Three particles on a line with contact forces, of masses 9, 1 and 3

In the 1D continuum (ħ = 1), three particles with masses 9, 1 and 3 have
H = p₁²/18 + p₂²/2 + p₃²/6 − 3δ(x₁₂) − 4δ(x₁₃) − 2δ(x₂₃).
E is the bottom of the spectrum at zero total momentum. Here xᵢⱼ = xᵢ − xⱼ.

Final and intermediate bounds are rounded outwards (lower ones down, upper ones up). Percentage gaps come from the printed bounds.

1. Pairs. If the momentum k is conjugate to a separation x, the lowest level of ak² − gδ(x) is −g²/(4a). A sum of such terms is at least the sum of their minima, and repulsions can be dropped. If each particle splits its kinetic energy equally among its pairs, they get a = 5/18, 1/9, 1/3, and E ≥ −(9/(5/18) + 16/(1/9) + 4/(1/3))/4 = −47.1.

2. Better shares. Each of these momenta is conjugate to its pair's separation, and is squared using p₁ + p₂ + p₃ = 0:
k₁₂ = 0.06p₁ − 0.94p₂, k₁₂² = 0.06p₁² + 0.94p₂² − 0.0564p₃²
k₁₃ = 0.3p₁ − 0.7p₃, k₁₃² = 0.3p₁² − 0.21p₂² + 0.7p₃²
k₂₃ = 0.86p₂ − 0.14p₃, k₂₃² = −0.1204p₁² + 0.86p₂² + 0.14p₃²
The kinetic energy is at least 0.349k₁₂² + 0.216k₁₃² + 0.251k₂₃², term by term:
p₁²: 0.06·0.349 + 0.3·0.216 − 0.1204·0.251 ≤ 1/18
p₂²: 0.94·0.349 − 0.21·0.216 + 0.86·0.251 ≤ 1/2
p₃²: −0.0564·0.349 + 0.7·0.216 + 0.14·0.251 ≤ 1/6
So E ≥ −(9/0.349 + 16/0.216 + 4/0.251)/4 ≥ −28.95.

3. Local energy. The kinks of ψ = exp(−0.3(9|x₁₂| + 30|x₁₃| + 5|x₂₃|)) cancel every δ. With the particles in a given order, ψ decays along each gap at a rate that sums the coefficients across it. Let Q = Σ (change of rate at a particle)²/(its mass). With rates in units of 0.3, Hψ/ψ = −0.045Q. Up to symmetry the orders are
123: rates 39, 35; Q = 39²/9 + 4² + 35²/3 = 1780/3
132: rates 39, 14; Q = 39²/9 + 25²/3 + 14² = 1720/3
213: rates 14, 35; Q = 14² + 21²/9 + 35²/3 = 1960/3
By Barta's inequality the worst order, 213, gives E ≥ −0.045·(1960/3) = −29.4.

4. The same ψ as a trial state. An order's weight is its relative multiplicity (1 unless marked) over the product of its rates:
Σ weights = 1/1365 + 1/546 + 1/490 = 44/9555 ≤ 0.0046050,
Σ weights·Q = (1780/3)/1365 + (1720/3)/546 + (1960/3)/490 = 2308/819 ≥ 2.8180,
so E ≤ −0.045·2.8180/0.0046050 = −8454/307 ≤ −27.53.

Result: −28.95 ≤ E ≤ −27.53. Relative to the trial state's total binding, 27.53, the gaps are 71.1% (equal shares), 5.2% (tuned shares) and 6.8% (local energy). Orders equivalent to 213 hold 44.3% of ψ².

The same argument bounds each pair of fragments. Their largest Q add up to one of these values, each shown for one split:
23 and 1: 5² + 5²/3 = 100/3
13 and 2: 30²/9 + 30²/3 = 400
12 and 3: 9²/9 + 9² = 90
So the break-up threshold is at least −0.045·400 = −18, and the cluster is bound by at least 9.53.

Second case. Three particles with masses 3, 9 and 1 have
H = p₁²/6 + p₂²/18 + p₃²/2 − δ(x₁₂) − 4δ(x₁₃) − 3δ(x₂₃).

1. Pairs. If each particle splits its kinetic energy equally among its pairs, they get a = 1/9, 1/3, 5/18, and E ≥ −(1/(1/9) + 16/(1/3) + 9/(5/18))/4 = −22.35.

2. Better shares. Each of these momenta is conjugate to its pair's separation, and is squared using p₁ + p₂ + p₃ = 0:
k₁₂ = p₁/2 − p₂/2, k₁₂² = p₁²/2 + p₂²/2 − p₃²/4
k₁₃ = 0.4p₁ − 0.6p₃, k₁₃² = 0.4p₁² − 0.24p₂² + 0.6p₃²
k₂₃ = p₂/3 − 2p₃/3, k₂₃² = −2p₁²/9 + p₂²/3 + 2p₃²/3
The kinetic energy is at least 0.105k₁₂² + 0.482k₁₃² + 0.355k₂₃², term by term:
p₁²: (1/2)·0.105 + 0.4·0.482 − (2/9)·0.355 ≤ 1/6
p₂²: (1/2)·0.105 − 0.24·0.482 + (1/3)·0.355 ≤ 1/18
p₃²: −(1/4)·0.105 + 0.6·0.482 + (2/3)·0.355 ≤ 1/2
So E ≥ −(1/0.105 + 16/0.482 + 9/0.355)/4 ≥ −17.02.

3. Local energy. The kinks of ψ = exp(−0.15(15|x₁₂| + 20|x₁₃| + 18|x₂₃|)) cancel every δ. With rates in units of 0.15, Hψ/ψ = −(9/800)Q. Up to symmetry the orders are
123: rates 35, 38; Q = 35²/3 + 3²/9 + 38² = 5560/3
132: rates 35, 33; Q = 35²/3 + 2² + 33²/9 = 1600/3
213: rates 33, 38; Q = 33²/9 + 5²/3 + 38² = 4720/3
By Barta's inequality the worst order, 123, gives E ≥ −(9/800)·(5560/3) = −20.85.

4. The same ψ as a trial state.
Σ weights = 1/1330 + 1/1155 + 1/1254 = 53/21945 ≤ 0.0024152,
Σ weights·Q = (5560/3)/1330 + (1600/3)/1155 + (4720/3)/1254 ≥ 3.1098,
so E ≤ −(9/800)·3.1098/0.0024152 ≤ −14.48.

Result: −17.02 ≤ E ≤ −14.48. Relative to the trial state's total binding, 14.48, the gaps are 54.4% (equal shares), 17.5% (tuned shares) and 44.0% (local energy). Orders equivalent to 123 hold 31.1% of ψ², and those equivalent to 132, with the largest weight, hold 35.8%.

The same argument bounds each pair of fragments. Their largest Q add up to one of these values, each shown for one split:
23 and 1: 18²/9 + 18² = 360
13 and 2: 20²/3 + 20² = 1600/3
12 and 3: 15²/3 + 15²/9 = 100
So the break-up threshold is at least −(9/800)·(1600/3) = −6, and the cluster is bound by at least 8.48.

Third case. Three particles with masses 1, 9 and 3 have
H = p₁²/2 + p₂²/18 + p₃²/6 − 4δ(x₁₂) − δ(x₁₃) − δ(x₂₃).

1. Pairs. If each particle splits its kinetic energy equally among its pairs, they get a = 5/18, 1/3, 1/9, and E ≥ −(16/(5/18) + 1/(1/3) + 1/(1/9))/4 = −17.4.

2. Better shares. Each of these momenta is conjugate to its pair's separation, and is squared using p₁ + p₂ + p₃ = 0:
k₁₂ = 5p₁/6 − p₂/6, k₁₂² = 5p₁²/6 + p₂²/6 − 5p₃²/36
k₁₃ = 0.4p₁ − 0.6p₃, k₁₃² = 0.4p₁² − 0.24p₂² + 0.6p₃²
k₂₃ = 0.08p₂ − 0.92p₃, k₂₃² = −0.0736p₁² + 0.08p₂² + 0.92p₃²
The kinetic energy is at least 0.525k₁₂² + 0.181k₁₃² + 0.142k₂₃², term by term:
p₁²: (5/6)·0.525 + 0.4·0.181 − 0.0736·0.142 ≤ 1/2
p₂²: (1/6)·0.525 − 0.24·0.181 + 0.08·0.142 ≤ 1/18
p₃²: −(5/36)·0.525 + 0.6·0.181 + 0.92·0.142 ≤ 1/6
So E ≥ −(16/0.525 + 1/0.181 + 1/0.142)/4 ≥ −10.77.

3. Local energy. The kinks of ψ = exp(−0.15(24|x₁₂| + 5|x₁₃| + 15|x₂₃|)) cancel every δ. With rates in units of 0.15, Hψ/ψ = −(9/800)Q. Up to symmetry the orders are
123: rates 29, 20; Q = 29² + 9²/9 + 20²/3 = 2950/3
132: rates 29, 39; Q = 29² + 10²/3 + 39²/9 = 3130/3
213: rates 39, 20; Q = 39²/9 + 19² + 20²/3 = 1990/3
By Barta's inequality the worst order, 132, gives E ≥ −(9/800)·(3130/3) ≥ −11.74.

4. The same ψ as a trial state.
Σ weights = 1/580 + 1/1131 + 1/780 = 22/5655 ≤ 0.0038904,
Σ weights·Q = (2950/3)/580 + (3130/3)/1131 + (1990/3)/780 ≥ 3.4683,
so E ≤ −(9/800)·3.4683/0.0038904 ≤ −10.02.

Result: −10.77 ≤ E ≤ −10.02. Relative to the trial state's total binding, 10.02, the gaps are 73.7% (equal shares), 7.5% (tuned shares) and 17.2% (local energy). Orders equivalent to 132 hold 22.7% of ψ², and those equivalent to 123, with the largest weight, hold 44.3%.

The same argument bounds each pair of fragments. Their largest Q add up to one of these values, each shown for one split:
23 and 1: 15²/9 + 15²/3 = 100
13 and 2: 5² + 5²/3 = 100/3
12 and 3: 24² + 24²/9 = 640
So the break-up threshold is at least −(9/800)·640 = −7.2, and the cluster is bound by at least 2.82.